The best shape of cluster for the Hubbard model on the stacked honeycomb lattice at n = 2/3

Spin-½ electrons move on an infinite three-dimensional lattice with sites A and B in each cell. Each cell's bonds, with the far end's cell offset in brackets, are of two types:
  α: A–B, B–A(1,0,0), B–A(0,1,0), with t = 1
  β (between layers): A–A(0,0,1), B–B(0,0,1), with t = 0.25
Each site has five bonds.

  H = −Σ_bonds t T_ij + Σ_sites U d_i,

with T_ij = Σ_σ (c†_iσ c_jσ + h.c.), n_i = n_i↑ + n_i↓ and d_i = n_i↑ n_i↓. Here U = 5. There are n = 2/3 electrons per site, or 4/3 per cell, and e is the ground-state energy per site.

Which of these clusters of four sites gives the highest lower bound on e? Sites are named by position, so B100 is site B of cell (1,0,0).
  (a) A000 B000 A001 A002
  (b) A000 A001 B001 B002
  (c) A000 A001 B001 A002
  (d) A000 B000 A001 A010
  (e) A000 B000 B001 A011
  (f) A000 B000 B001 A010
  (g) A000 B000 A001 B001

Bounds are rounded outwards (lower ones down, upper ones up). Gaps come from the printed numbers.

Averaging a ground state over the lattice's symmetries keeps its energy and gives equivalent terms equal means. All sites are equivalent. So if a cluster operator h has the same total coefficient, for each type of term, as one cell of H − μ Σ n_i, then 2e − (4/3)μ = ⟨h⟩, which is at least the lowest level λ of h over all sectors of particle number and Sᶻ. Each bound has its own best μ, and a cluster's means refer to a mixture of the lowest states of h with the right density. A cell has three α bonds and two β bonds, so with the sites numbered as listed, equal weights are:
cluster | bonds | shape | weight of a bond (α, β) | of a site
(a) | α 12, β 13 34 | path | 3, 1 | 1/2
(b) | α 23, β 12 34 | path | 3, 1 | 1/2
(c) | α 23, β 12 24 | star | 3, 1 | 1/2
(d) | α 12 24, β 13 | path | 3/2, 2 | 1/2
(e) | α 12 34, β 23 | path | 3/2, 2 | 1/2
(f) | α 12 24, β 23 | star | 3/2, 2 | 1/2
(g) | α 12 34, β 13 24 | 4-ring | 3/2, 1 | 1/2

Upper bounds come from trial states. Uncorrelated sites, filled at random so as to minimize just the on-site terms, have energy 0. A Hartree–Fock state in a doubled cell (local spins up to 0.18, hardly any net spin) gives e ≤ −0.8178. Separate rods holding 8/15 of the bonds, in matrix-product states of bond dimension 120, give e ≤ −0.8771. A gap is the distance from a lower bound to −0.8771, relative to the energy 0.8771 gained over the uncorrelated sites.

Each bound is at its best μ. N lists the particle numbers in one optimal mixture, with uncertified probabilities.
cluster | equal weights | optimized weights | gap | N | seconds
(a) | −2.5358 | −1.8910 | 116% | 2 (0.33), 3 (0.67) | 0.1
(b) | −2.4734 | −1.8535 | 111% | 2 (0.33), 3 (0.67) | <0.1
(c) | −2.4688 | −1.8497 | 111% | 2 (0.33), 3 (0.67) | 0.1
(d) | −1.8444 | −1.7161 | 96% | 2 (0.34), 3 (0.65), 4 (0.01) | 0.1
(e) | −1.8063 | −1.8022 | 105% | 2 (0.33), 3 (0.67) | <0.1
(f) | −1.8103 | −1.6622 | 90% | 2 (0.37), 3 (0.59), 4 (0.04) | 0.1
(g) | −1.7809 | −1.7809 | 103% | 2 (0.33), 3 (0.67) | <0.1

Cluster (f) is best after optimization, while with equal weights (g) is best. More bonds do not settle it: (g) has 4, against 3 in (f). Reweighting helps (a) most, by 0.6448.

The weights of (a), at μ = −1.25, round to
  h = −3 T_12 − 0.35 T_13 − 0.15 T_34 + 5.34 d_1 + 4.33 d_2 + 0.28 d_3 + 0.05 d_4 + 1.19 n_1 + 1.2 n_2 + 0.07 n_3 + 0.04 n_4.
With 0, 1, 2, … electrons the lowest levels are about 0.00, −1.84, −2.116, −2.115, −2.05, −1.67, −1.14, 5.92, 15.00. The proved minimum gives e ≥ [−2.1164 − 1.25 × 4/3]/2 ≥ −1.8916. A separate certificate, not shown, has less rounded coefficients, and its own minimum over all particle numbers gives −1.8910.

The weights of (d), at μ = −0.42, round to
  h = −1.77 T_12 − 1.23 T_24 − 0.5 T_13 + 3.28 d_1 + 5.43 d_2 − 0.06 d_3 + 1.35 d_4 + 0.21 n_1 + 0.47 n_2 + 0.09 n_3 + 0.07 n_4.
The levels are about 0.00, −1.89, −2.872, −2.872, −2.872, −1.96, −0.24, 4.62, 11.68. The proved minimum gives e ≥ [−2.8725 − 0.42 × 4/3]/2 ≥ −1.7163. A separate certificate with less rounded coefficients gives −1.7161.

For (f), at μ = 0.61, h is the sum over rows of the coefficient times the average of the operators.
operators | equal share | mean at equal shares (uncertified) | optimized coefficient, rounded
d_i, total 10:
  d_1, d_4 | 1/2 | 0.03 | 3.74
  d_2 | 1/4 | 0.14 | 6.26
  d_3 | 1/4 | 0.005 | 0
n_i, total −1.22:
  n_1, n_4 | 1/2 | 0.56 | −1.05
  n_2 | 1/4 | 0.86 | −0.18
  n_3 | 1/4 | 0.69 | 0.01
The terms that leave no choice add −3(T_12 + T_24)/2 − 0.5 T_23.
The levels are about 0.00, −2.53, −4.136, −4.138, −4.142, −4.05, −2.96, 0.64, 7.56. The proved minimum gives e ≥ [−4.1419 + 0.61 × 4/3]/2 ≥ −1.6643. A separate certificate with less rounded coefficients gives −1.6622. Equal weights let ⟨n_2⟩ exceed ⟨n_1⟩ by 0.30, and the optimum brings both to about 0.67.

The gap 0.7851 of (f) splits among the terms of H by the difference of their uncertified means:
term | coefficient per site | mean in the bound | in the best trial state | part of the gap
T_ij on α bonds | −1.5 | 1.2156 | 0.6995 | 0.774
T_ij on β bonds | −0.25 | 0.4119 | 0.0000 | 0.103
d_i | 5 | 0.0528 | 0.0344 | −0.092

Two shapes can share H, each adding its own λ. Pairing (f) with (a), (b), (c), (d), (e) or (g) gains nothing at this precision.

Result: −1.6622 ≤ e ≤ −0.8771, a gap of 90%. The lower bound comes from the separate certificate for cluster (f). The best mean-field energy found, −0.8178, is too high by 0.0593 to 0.8444.

With U set to zero, the optimized bounds become (a) −2.2645, (b) −2.2393, (c) −2.2358, (d) −2.1136, (e) −2.1873, (f) −2.0549 and (g) −2.1667, so the lead is unchanged.